Sums of squares for a spin-½ chain with XXX and XZ terms

Each site n ∈ ℤ has a spin ½, with Pauli matrices Xₙ, Yₙ, Zₙ, and

H = Σₙ [−XₙXₙ₊₁Xₙ₊₂ + XₙZₙ₊₁].

Bound the ground-state energy per site, e, by writing H as a constant plus squares.

Bounds are rounded outwards (lower ones down, upper ones up), but values after ≈ are rounded to the nearest. Gaps come from the printed numbers.

Term by term, e ≥ −2. Anticommuting terms do better, with a term shared among its translates where that helps: (−X₁X₂X₃ + 0.5X₁Z₂ + 0.5X₂Z₃)² = 1.5, so e ≥ −√1.5 ≥ −1.225.

A square A†A has a nonnegative mean, and a Pauli string's lies in [−1, 1]. Write ≃ for equality once summed over translates.
A = 3 + 3X₁Z₂ + 5X₂Z₃ − 3iY₂X₃ − 5iY₃X₄ + 2iZ₃Y₄ has A†A = 81 + 18X₁Z₂ + 30X₂Z₃ + 20X₃Z₄ − 18X₁X₂X₃ − 50X₂X₃X₄ ≃ 81 + 68X₁Z₂ − 68X₁X₂X₃.
The summand of H is then ≃ (1/68) A†A − 81/68, so e ≥ −81/68 ≈ −1.1912.

A better choice:
B = 8 + 7X₁Z₂ + 7X₂Z₃ − 5iY₂X₃ − 5iY₃X₄ + 2iZ₃Y₄ − 4X₂X₃X₄ has B†B = 232 + 112X₁Z₂ + 72X₂Z₃ + 20X₃Z₄ − 40Z₂X₄ − 70X₁X₂X₃ − 134X₂X₃X₄ ≃ 232 + 204X₁Z₂ − 40Z₁X₃ − 204X₁X₂X₃.
C = 4 + 5X₁Z₂ + 6X₂Z₃ − 4iY₂X₃ − 6iY₃X₄ + 2iZ₃Y₄ − iY₁Z₂X₃ has C†C = 134 + 40X₁Z₂ + 48X₂Z₃ + 24X₃Z₄ + 10Z₁X₃ − 40X₁X₂X₃ − 72X₂X₃X₄ ≃ 134 + 112X₁Z₂ + 10Z₁X₃ − 112X₁X₂X₃.
The summand of H is then ≃ (1/652) B†B + (1/163) C†C − 192/163, so e ≥ −192/163 ≈ −1.1779.

Matrix-product states of bond dimension χ give e ≤ −1.1579 (χ = 2) and −1.15826 (χ = 4 to 32). From its unrounded means, the best has ⟨B†B⟩ = 6.83 and ⟨C†C⟩ = 1.5. With their weights these contribute 0.0105 + 0.0092 = 0.0197, which up to rounding is its excess over −192/163. The best product state found has −1.15427, which puts the correlation energy at about 0.00399. Gaps to −1.15826 below are fractions of that.

A semidefinite program finds the best squares built from all strings, of limited length, in a window of sites, with leftover terms of H bounded by their size:

most factors | most sites spanned | window | strings | e ≥ | gap | time
1 | 1 | 4 | 13 | −2 | 211× | 0.02 s
1 | 1 | 12 | 37 | −2 | 211× | 0.02 s
2 | 2 | 4 | 40 | −1.180 | 545% | 0.02 s
2 | 2 | 10 | 112 | −1.179 | 520% | 0.08 s
2 | 3 | 6 | 100 | −1.1641 | 146% | 0.06 s
3 | 3 | 4 | 112 | −1.172 | 344% | 0.05 s
3 | 3 | 6 | 208 | −1.1606 | 59% | 0.2 s
2 | 3 | 10 | 184 | −1.1625 | 106% | 0.2 s
3 | 3 | 8 | 304 | −1.1595 | 31% | 1 s
3 | 3 | 12 | 496 | −1.15916 | 23% | 7 s
3 | 4 | 6 | 397 | −1.1600 | 44% | 0.9 s
4 | 4 | 6 | 640 | −1.1600 | 44% | 3 s

So −1.15916 ≤ e ≤ −1.15826. The lower bound comes from the row (3, 3, 12), by a separate certificate that is not printed.

uncertified mean | best row's optimum | trial state
XₙXₙ₊₁Xₙ₊₂ | 0.854 | 0.857
XₙZₙ₊₁ | −0.305 | −0.301
ZₙXₙ₊₂ | −0.275 | −0.278